Density-matrix bounds for HBSH⁻ as it twists about B–S, (6e, 6o)

The model geometry is planar Cs, with these bond lengths in Å: B–S 1.86; B–H1 1.26; S–H2 1.37. Angles: H1–B–S 94°, H2–S–B 104°. Dihedral: H1–B–S–H2 180°. From there the two halves turn rigidly about B–S, until the dihedral H1–B–S–H2 is θ = 0°, 30°, 60°, 90°, 120°, 150° and 180°. At each point H is the Coulomb Hamiltonian of 6 electrons in the 6 natural orbitals of a singlet CASSCF/cc-pVDZ solution, with 9 inner orbitals kept full. This finite model is defined by its integrals in double precision, and its lower bounds say nothing about the continuum.

Orbitals at 180° (main atomic weights):
1: σ(B–S); S 3p 66%, B 2p 17%
2: σ(B–H1); H1 1s 53%, B 2p 35%
3: on B; B 2s 52%, B 2p 44%
4: B 2pπ
5: σ*(B–H1); B 2p 44%, H1 1s 42%
6: σ*(B–S); B 2p 42%, S 3p 24%

E(θ) is H's lowest singlet eigenvalue, in millihartree (mEh) from −423.302 hartree. The correlation energy will mean its depth below the restricted Hartree–Fock solution of H that is reached from Φ, the closed-shell determinant of these orbitals with most weight in that state. How do the lower bounds hold up along this path, and do MP2 or coupled cluster fall below them?

Energy bounds are rounded outwards (lower ones down, upper ones up), and MP2, CCSD and CCSD(T) energies towards E. The bounds' gaps, and the percentages that follow, come from the printed numbers.

⟨H⟩ is linear in the one- and two-electron density matrices (the moments), so its minimum under conditions that every state obeys is a lower bound, here certified in interval arithmetic. The minimizing moments are called the optimum. With annihilators a, occupations n = a†a and their total N, ⟨B†B⟩ ≥ 0 for any linear combination B of monomials aa (D), a†a† (Q) or a†a (G). For aaa (T1) or a†aa (T2), the three-electron terms cancel in ⟨B†B + BB†⟩ ≥ 0. The moments are spin-invariant, and obey the sum rules ⟨X(N − 6)⟩ = ⟨XS_z⟩ = 0 for X = 1 or a†a.

Full CI gives the trial state Ψ, which is numerically exact, so the gaps below are the lower bounds' own slack.
θ | natural occupations | weight of Φ | correlation energy | E ≤
0° | 1.99 1.98 1.93 0.07 0.02 0.01 | 0.95 | 42.0 | −36.933
30° | 1.99 1.98 1.92 0.07 0.02 0.02 | 0.94 | 42.8 | −31.672
60° | 1.99 1.98 1.90 0.10 0.02 0.02 | 0.93 | 45.0 | −17.285
90° | 1.99 1.98 1.88 0.12 0.02 0.02 | 0.92 | 46.9 | −4.930
120° | 1.99 1.98 1.90 0.10 0.02 0.02 | 0.93 | 45.0 | −14.679
150° | 1.99 1.98 1.92 0.08 0.02 0.02 | 0.94 | 42.9 | −33.767
180° | 1.99 1.98 1.92 0.07 0.02 0.02 | 0.94 | 42.2 | −41.954

Lower bounds, with each gap as a share of the correlation energy:
θ | DQ | DQG | DQG+T1 | DQG+T1+T2
0° | −79.5 (101%) | −40.42 (8.3%) | −37.558 (1.5%) | −36.955 (0.052%)
30° | −84.1 (122%) | −35.52 (9.0%) | −32.327 (1.5%) | −31.699 (0.063%)
60° | −69.2 (115%) | −21.24 (8.8%) | −18.024 (1.6%) | −17.315 (0.067%)
90° | −52.8 (102%) | −9.02 (8.7%) | −5.719 (1.7%) | −4.963 (0.070%)
120° | −61.3 (104%) | −18.66 (8.8%) | −15.425 (1.7%) | −14.711 (0.071%)
150° | −78.9 (105%) | −37.38 (8.4%) | −34.419 (1.5%) | −33.794 (0.063%)
180° | −85.8 (104%) | −45.34 (8.0%) | −42.558 (1.4%) | −41.977 (0.055%)
mean seconds | 0.05 | 0.08 | 0.2 | 1.1

Next is the DQG optimum, uncertified. An eigenvalue is the least value of a condition's mean square over B with coefficients of norm 1 (– if above −10⁻⁵).
θ | DQG gap | largest difference from Ψ's occupations | T1 eigenvalue | T2 eigenvalue | gap closed by T1
0° | 3.487 | 0.0093 | −0.0060 | −0.0082 | 82%
30° | 3.848 | 0.0094 | −0.0058 | −0.0079 | 83%
60° | 3.955 | 0.011 | −0.0061 | −0.0083 | 81%
90° | 4.09 | 0.014 | −0.0067 | −0.0092 | 81%
120° | 3.981 | 0.012 | −0.0067 | −0.0094 | 81%
150° | 3.613 | 0.0097 | −0.0062 | −0.0087 | 82%
180° | 3.386 | 0.0091 | −0.0057 | −0.0083 | 82%

At 90°, where the DQG gap is largest in mEh, Ψ has the leading weights |222000⟩ 0.922, |220200⟩ 0.059, |202020⟩ 0.0075 (digits are occupations of that point's natural orbitals, in order). The DQG optimum violates T1, for example on orbitals 1 [σ(B–S)], 4 [B 2p], 5 [σ*(B–H1)] and 6 [σ*(B–S)]. Take B₁ = a₅↑a₄↓a₁↑ and B₂ = a₆↑a₄↓a₁↑ (braces are anticommutators).
rounded mean of | Ψ | DQG
{B₁†, B₁} = n₁↑n₄↓n₅↑ + (1−n₁↑)(1−n₄↓)(1−n₅↑) = 1 − n₁↑ − n₄↓ − n₅↑ + n₁↑n₄↓ + n₁↑n₅↑ + n₄↓n₅↑ | 0.0068 | 0.0066
{B₂†, B₂} = n₁↑n₄↓n₆↑ + (1−n₁↑)(1−n₄↓)(1−n₆↑) | 0.0006 | −0.0003
{B₁†, B₂} = [n₁↑n₄↓ − (1−n₁↑)(1−n₄↓)]a†₅↑a₆↑ = −(1 − n₁↑ − n₄↓)a†₅↑a₆↑ | 0.0006 | 0.0033
The last column's −0.0003 for B₂ is already impossible, and the cross term makes it worse. For B = B₁ − 2B₂, ⟨B†B + BB†⟩ = 0.0066 − 4×0.0003 − 4×0.0033 = −0.0078, against 0.0068 in Ψ. Alone, this 2×2 block gives E ≥ −8.98, closing 1.0% of the gap.

That optimum also violates T2, for example on orbitals 1 [σ(B–S)], 3 [on B], 5 [σ*(B–H1)] and 6 [σ*(B–S)]. Take B₁ = a†₃↓a₅↑a₁↑ and B₂ = a†₃↓a₆↑a₁↑.
rounded mean of | Ψ | DQG
{B₁†, B₁} = n₁↑(1−n₃↓)n₅↑ + (1−n₁↑)n₃↓(1−n₅↑) = n₃↓ − n₁↑n₃↓ + n₁↑n₅↑ − n₃↓n₅↑ | 0.0078 | 0.0078
{B₂†, B₂} = n₁↑(1−n₃↓)n₆↑ + (1−n₁↑)n₃↓(1−n₆↑) | 0.0011 | 0.0003
{B₁†, B₂} = [n₁↑(1−n₃↓) − (1−n₁↑)n₃↓]a†₅↑a₆↑ = (n₁↑ − n₃↓)a†₅↑a₆↑ | 0.0010 | 0.0039
In the last column the cross term's size exceeds the Cauchy–Schwarz limit √(0.0078×0.0003) = 0.0015. For B = B₁ − 2B₂, ⟨B†B + BB†⟩ = 0.0078 + 4×0.0003 − 4×0.0039 = −0.0066, against 0.0082 in Ψ. Alone, this 2×2 block gives E ≥ −8.99, closing 0.7% of the gap.

At 180°, Ψ has the leading weights |222000⟩ 0.945, |220200⟩ 0.037, |202020⟩ 0.0077. The DQG optimum violates T2, for example on orbitals 3 [on B], 5 [σ*(B–H1)] and 6 [σ*(B–S)]. Take B₁ = a†₆↓a₅↑a₃↑ and B₂ = a†₅↓a₅↑a₃↑.
rounded mean of | Ψ | DQG
{B₁†, B₁} = n₃↑n₅↑(1−n₆↓) + (1−n₃↑)(1−n₅↑)n₆↓ = n₆↓ + n₃↑n₅↑ − n₃↑n₆↓ − n₅↑n₆↓ | 0.0089 | 0.0047
{B₂†, B₂} = n₃↑n₅↑(1−n₅↓) + (1−n₃↑)(1−n₅↑)n₅↓ | 0.0014 | 0.0005
{B₁†, B₂} = −[n₃↑n₅↑ − (1−n₃↑)(1−n₅↑)]a†₅↓a₆↓ = (1 − n₃↑ − n₅↑)a†₅↓a₆↓ | −0.0017 | −0.0041
In the last column the cross term's size exceeds the Cauchy–Schwarz limit √(0.0047×0.0005) = 0.0015. For B = B₁ + B₂, ⟨B†B + BB†⟩ = 0.0047 + 0.0005 − 2×0.0041 = −0.0030, against 0.0069 in Ψ. Alone, this 2×2 block gives E ≥ −45.25, closing 2.7% of the gap.

That optimum also violates T1, for example on orbitals 2 [σ(B–H1)], 3 [on B], 5 [σ*(B–H1)] and 6 [σ*(B–S)]. Take B₁ = a₆↑a₃↓a₂↑ and B₂ = a₅↑a₃↓a₂↑.
rounded mean of | Ψ | DQG
{B₁†, B₁} = n₂↑n₃↓n₆↑ + (1−n₂↑)(1−n₃↓)(1−n₆↑) = 1 − n₂↑ − n₃↓ − n₆↑ + n₂↑n₃↓ + n₂↑n₆↑ + n₃↓n₆↑ | 0.0066 | 0.0083
{B₂†, B₂} = n₂↑n₃↓n₅↑ + (1−n₂↑)(1−n₃↓)(1−n₅↑) | 0.0005 | −0.0003
{B₁†, B₂} = [n₂↑n₃↓ − (1−n₂↑)(1−n₃↓)]a†₆↑a₅↑ = −(1 − n₂↑ − n₃↓)a†₆↑a₅↑ | −0.0004 | 0.0027
The last column's −0.0003 for B₂ is already impossible, and the cross term makes it worse. For B = B₁ − 2B₂, ⟨B†B + BB†⟩ = 0.0083 − 4×0.0003 − 4×0.0027 = −0.0037, against 0.0102 in Ψ. Alone, this 2×2 block gives E ≥ −45.32, closing 0.6% of the gap.

MP2, CCSD (iterated from the CISD amplitudes) and CCSD(T) are floating-point values for the same H, on the restricted Hartree–Fock solution that Φ relaxes to.
θ | HOMO–LUMO gap (hartree) | MP2 | CCSD | CCSD(T)
0° | 0.49 | −19.7 | −36.833 | −36.896
30° | 0.48 | −14.2 | −31.564 | −31.632
60° | 0.45 | 2.0 | −17.161 | −17.236
90° | 0.42 | 16.0 | −4.769 | −4.861
120° | 0.44 | 4.9 | −14.547 | −14.623
150° | 0.47 | −15.8 | −33.657 | −33.723
180° | 0.48 | −24.5 | −41.849 | −41.913
All the values shown lie above the upper bounds, and so above E.

One point's lower bound and another's upper bound enclose E(90°) − E(180°), which the trial energies put at 37.024.
conditions | at least | at most | width over that
DQG | −9.02 − (−41.954) = 32.934 | −4.930 − (−45.34) = 40.41 | 20%
DQG+T1 | −5.719 − (−41.954) = 36.235 | −4.930 − (−42.558) = 37.628 | 3.8%
DQG+T1+T2 | −4.963 − (−41.954) = 36.991 | −4.930 − (−41.977) = 37.047 | 0.15%
DQG proves that 180° is the lowest of these points in this orbital space, whereas DQ cannot rule out 0°, 30°, 60°, 90°, 120° or 150°.